First hole band in a continuum model of twisted bilayer MoTe₂ at 1.5°, with a 20 meV bias

Take a moiré period of 13.4 nm and a mass of 0.6 mₑ, rounded so that a wave p = (h, j), in reciprocal vectors 60° apart, costs 19|p|² = 19(h² + hj + j²) meV. Summing over g = (1, 0), (−1, 1), (0, −1), and with illustrative couplings, one valley's holes see −16 Σ cos(g·r + 75°) + 10 in layer 1 and −16 Σ cos(g·r − 75°) − 10 in layer 2. Tunnelling out of layer 2 multiplies by −6 Σ exp(iq·r), over q = (−1/3, −1/3), (2/3, −1/3), (−1/3, 2/3). Bloch vector k has p = k + G + K in layer 1 and k + G − K in layer 2, with K = (1/3, 1/3). G is any reciprocal vector. With bands E₁(k) ≤ E₂(k) ≤ …, bound the first one's width W and the gap Δ = min E₂ − max E₁, and test whether the band is topological.

Bounds not marked as approximate are rounded outwards (lower ones down, upper ones up), scaled squared distances up and margins down. Percentages and bounds on W and Δ come from the printed numbers.

The potential is at least −44 and the tunnelling at most 18 in norm, so H ≥ 19|p|² − 62. Using that on the waves beyond a cutoff, in the Schur complement, gives a lower matrix to set against Ritz's. At Γ and ±K, combine each wave with its turns by 120°, which takes (1, 0) to (−1, 1), and by 240°, weighted by 1, ωᵐ and ω²ᵐ, with ω = exp(2πi/3). H conserves this rotation index m, and the waves with |p|² ≤ 1/3 give these small matrices:

k | m | layer: diagonal entry | size of coupling | lowest level ≤ | with more waves
Γ | 0 | 1: 19/3 + 10 − 16 cos 75° ≈ 12.192; 2: 19/3 − 10 − 16 cos 75° ≈ −7.808 | 12 | −13.42 | [−17.37, −17.36]
Γ | 1 | 1: 19/3 + 10 − 16 cos 195° ≈ 31.79; 2: 19/3 − 10 − 16 cos 195° ≈ 11.79 | 6 | 10.13 | [−7.03, −7.02]
Γ | 2 | 1: 19/3 + 10 − 16 cos 315° ≈ 5.02; 2: 19/3 − 10 − 16 cos 315° ≈ −14.98 | 6 | −16.64 | [−22.10, −22.09]
K | 0 | 1: 19/3 + 10 − 16 cos 75° ≈ 12.19; 2: −10 | 6√3 | −14.10 | [−23.93, −23.92]
K | 1 | 1: 19/3 + 10 − 16 cos 315° ≈ 5.02 | – | 5.02 | [−5.09, −5.08]
K | 2 | 1: 19/3 + 10 − 16 cos 195° ≈ 31.79 | – | 31.79 | [−5.11, −5.10]
−K | 0 | 1: 10; 2: 19/3 − 10 − 16 cos 75° ≈ −7.808 | 6√3 | −12.58 | [−17.81, −17.80]
−K | 1 | 2: 19/3 − 10 − 16 cos 315° ≈ −14.98 | – | −14.98 | [−22.04, −22.03]
−K | 2 | 2: 19/3 − 10 − 16 cos 195° ≈ 11.79 | – | 11.79 | [−6.57, −6.56]

In the whole zone |k| ≤ 1/√3, and one lower matrix serves for all levels below −11 if the omitted waves lie higher:

waves | omitted waves at least | upper − lower for E₁ and E₂ at the corners
24 | 19(√(13/3) − 1/√3)² − 62 ≈ −19 | no bound
42 | 19(√(19/3) − 1/√3)² − 62 ≈ 9 | up to about 1.1
72 | 19(√(31/3) − 1/√3)² − 62 ≈ 70 | up to about 0.0062
108 | 19(√(49/3) − 1/√3)² − 62 ≈ 166 | up to about 4.1×10⁻⁵

The rotations and a mirror with complex conjugation leave 1/6 of the zone, a triangle with corners Γ = (0, 0), K′ = (2/3, −1/3) and K = (1/3, 1/3) (K′ is equivalent to −K). Cut it into cells, and let μ ≤ E₁ be the lower matrix's least eigenvalue. For any point c, μ − 19|k − c|² is concave in k, so its least value at the corners bounds the whole cell. With rounded entries, four triangles give E₁ ≥ −24.52:

corners | μ there | c | 19 × squared distance to c | least difference
Γ, (1/3, −1/6), (1/6, 1/6) | −22.10, −22.39, −23.11 | (0.2, 0.08) | 1.19, 0.87, 0.11 | −23.29
(1/6, 1/6), (1/3, −1/6), K | −23.11, −22.39, −23.93 | (0.33, 0.16) | 0.49, 2.01, 0.59 | −24.52
(1/3, −1/6), (1/2, 0), K | −22.39, −23.11, −23.93 | (0.33, 0.16) | 2.01, 0.52, 0.59 | −24.52
(1/3, −1/6), K′, (1/2, 0) | −22.39, −22.04, −23.11 | (0.46, −0.05) | 0.85, 1.23, 0.12 | −23.27

From above, freeze each cell's lowest state at its centre. Its energy is convex in k, so the corners prove E₁ ≤ −20.94:

corners | frozen state's energy there
Γ, (1/3, −1/6), (1/6, 1/6) | −21.36, −21.86, −22.39
(1/6, 1/6), (1/3, −1/6), K | −23.01, −20.95, −23.22
(1/3, −1/6), (1/2, 0), K | −20.94, −23.00, −23.22
(1/3, −1/6), K′, (1/2, 0) | −21.85, −21.29, −22.39

E₂ is bounded from below like E₁, after adding to the lower matrix a large multiple of the projector on the centre's lowest state, which has rank one. Conversely, E₁ ≤ −23.9256 at K, E₁ ≥ −22.0388 at K′ and E₂ ≤ −17.8014 at K′, so Δ ≤ 4.2374 and W ≥ 1.8868. The slack is the distance to that, as a share of it. Now bisect the worst cell repeatedly, each half keeping its parent's bound if that is better. Here the corner values and distances aren't rounded.

triangles, at most | min E₁ ≥ | max E₁ ≤ | min E₂ ≥ | W ≤ | slack | time
4 | −24.47 | −20.94 | −18.25 | 3.53 | 87% | 0.3 s
16 | −23.93 | −21.85 | −17.81 | 2.08 | 10% | 1.4 s
64 | −23.9291 | −22.0387 | −17.8027 | 1.8904 | 0.19% | 2.1 s

So 1.8868 ≤ W ≤ 1.8904 and 4.2360 ≤ Δ ≤ 4.2374 meV. The band is isolated, with Δ/W ≥ 2.2, and has m = 2, 0 and 1 at Γ, K and −K. Up to sign, their sum is the Chern number modulo 3, so that is a multiple of 3, perhaps zero.

As the tunnelling varies from its 6 meV, these are the lowest state's m and the least margin by which it lies below the next:

tunnelling | Γ | K | −K
2 | 2, by 9.8 | 0, by 16 | 1, by 9.7
5 | 2, by 6.3 | 0, by 12 | 1, by 5.8
12 | 0, by 5.6 | 0, by 12 | 0, by 6.2
30 | 0, by 24 | 0, by 25 | 0, by 24

So bands 1 and 2 touch at Γ and −K between 5 and 12.